How a potential on C3 polarizes the rest of bromobenzene

Bromobenzene, C₆H₅Br, is the planar ring C(Br)–CH–CH–CH–CH–CH, numbered 1 to 6 in that order, with Br7 on C1. The ring atoms lie on a circle in the yz plane, with z pointing from its centre to C1 and numbers increasing from +z towards +y, and outside bonds are radial. Its bonds, and their symmetric copies, are C1–C2 = 1.40, C2–C3 = 1.40, C3–C4 = 1.40, C1–Br7 = 1.91 and C–H = 1.09 Å. Ĥ is the Coulomb Hamiltonian of 8 π electrons (68 more are frozen) in 7 orbitals: π₁² π₂² π₃² π₄² of Hartree–Fock (RHF) in cc-pVDZ, and the 3 virtual π combinations closest to the STO-3G space. Its rounded integrals define a finite-basis problem, not the continuum one. Energies are in Eh, with totals counted from E(RHF) = −2802.522 Eh. The Fock levels are π₁ −0.528 (24% on C1), π₂ −0.436 (67% on Br7), π₃ −0.350, π₄ −0.333 (26% on C4), π₅ 0.217, π₆ 0.224 and π₇ 0.445. Percentages are uncertified weights of orbitals on atoms and, below, of vectors in excitations i → a of the RHF determinant (only the largest are listed).

ψ is the lowest of 260 ¹A₁ states (in C₂v), with energy E₀. Let O_b be the number of π electrons on atom b, in Löwdin-orthogonalized projections of the valence STO-3G functions. Adding −εO_a to Ĥ, where a is C3, changes ⟨O_b⟩ by εR_b to first order. Bound R_b, first when b is C6. Bounds are rounded outwards. Widths are taken from the printed bounds; other table entries, intermediate steps and diagnostics use unrounded values.

As an exception, the self-response's ratio to the uncoupled one comes from the printed numbers. Its range is rounded outwards.

R_b = 2⟨f|K⁻¹|g⟩, where K = Ĥ − E₀, and f and g are the parts of O_aψ and O_bψ orthogonal to ψ. An untimed diagonalization, then verified, supplies ψ and the gap in K ⪰ Δ for each symmetry in which f has a part:
symmetry | states | lowest state | Δ | f consists of | ‖f‖ | ‖g‖ | ⟨f, g⟩
¹A₁ | 259 | 21% π₁ → π₅ | 0.373 | 45% π₃ → π₆ and 17% π₁ → π₇ | 0.4311 | 0.4303 | −0.1023
¹B₂ | 230 | 40% π₃ → π₅ | 0.239 | 34% π₃ → π₇ and 24% π₁ → π₆ | 0.4235 | 0.4226 | 0.072

For any x and y, with residuals r = f − Kx and s = g − Ky, J = ⟨f, y⟩ + ⟨x, s⟩ is off by ⟨r|K⁻¹|s⟩. As ‖2K⁻¹ − 1/Δ‖ ≤ 1/Δ, R_b lies in 2J + (⟨r, s⟩ ± ‖r‖‖s‖)/Δ, summed over symmetries (Barnsley–Robinson). With x = y = 0 this is (−0.1023 ± 0.4311×0.4303)/0.373 + (0.07199 ± 0.4235×0.4226)/0.239 ≈ [−1.22, 1.28]. Taking x = f/ω, with f's mean excitation energy ω = 0.503 and 0.523, and y likewise, gives −0.2345 + (−0.01082 ± 0.1158×0.1177)/0.373 + (0.0004173 ± 0.06888×0.07235)/0.239 ≈ [−0.32, −0.20]. Later rows make J stationary in larger spaces: the span of O_cψ over all atoms c, or excitations of the determinant. Widths are relative to the uncertified R_b = −0.277.
x and y | dimension | ms | 2J | centre shift | ± | R_b | relative width | R_a
x = y = 0 | 0 | 4 | 0 | 0.027 | 1.246 | [−1.22, 1.28] | 903% | [0.00, 2.50]
x ∝ f, y ∝ g | 2 | 4 | −0.235 | −0.027 | 0.057 | [−0.32, −0.20] | 43% | [1.42, 1.54]
span of all O_cψ | 6 | 6 | −0.2381 | −0.0291 | 0.0477 | [−0.315, −0.219] | 35% | [1.436, 1.530]
singles | 12 | 7 | −0.245 | −0.027 | 0.437 | [−0.71, 0.17] | 318% | [1.27, 2.16]
up to doubles | 90 | 6 | −0.26 | −0.001 | 0.302 | [−0.57, 0.05] | 224% | [1.34, 1.95]
up to triples | 254 | 8 | −0.2757 | −0.004 | 0.017 | [−0.297, −0.262] | 13% | [1.482, 1.517]
up to quadruples | 419 | 11 | −0.2775 | 0.0017 | 0.0071 | [−0.283, −0.268] | 5.4% | [1.484, 1.500]

Pooling the symmetries, with one gap and total norms, would make the doubles' interval 1.2 times as wide. The 6 vectors made from the correlated ψ give an interval 6.5 times narrower than the 90 excitations of the determinant.

For all atoms, beside the uncertified sum over uncoupled RHF orbitals:
b | bonds from C3 | ⟨f, g⟩ | uncoupled | x ∝ f, y ∝ g | span of all O_cψ | up to quadruples | first of all the trial spaces to fix the sign
C3 | 0 | 0.3652 | 1.470 | [1.42, 1.54] | [1.436, 1.530] | [1.484, 1.500] | x ∝ f, y ∝ g
C2 | 1 | −0.1743 | −0.603 | [−0.75, −0.62] | [−0.731, −0.634] | [−0.702, −0.687] | x ∝ f, y ∝ g
C4 | 1 | −0.1732 | −0.597 | [−0.720, −0.634] | [−0.717, −0.638] | [−0.6935, −0.6857] | x ∝ f, y ∝ g
C1 | 2 | 0.0066 | 0.019 | [0.031, 0.118] | [0.037, 0.114] | [0.0811, 0.0888] | x ∝ f, y ∝ g
C5 | 2 | 0.0065 | 0.019 | [0.01, 0.13] | [0.023, 0.118] | [0.076, 0.091] | x ∝ f, y ∝ g
C6 | 3 | −0.0303 | −0.308 | [−0.32, −0.20] | [−0.315, −0.219] | [−0.283, −0.268] | x ∝ f, y ∝ g
Br7 | 3 | −0.0004 | 0.0002 | [−0.013, 0.009] | [−0.011, 0.008] | [−0.0022, 0.0008] | never

By the best bounds on R_a, the self-response is 1.00 to 1.03 times the uncoupled one.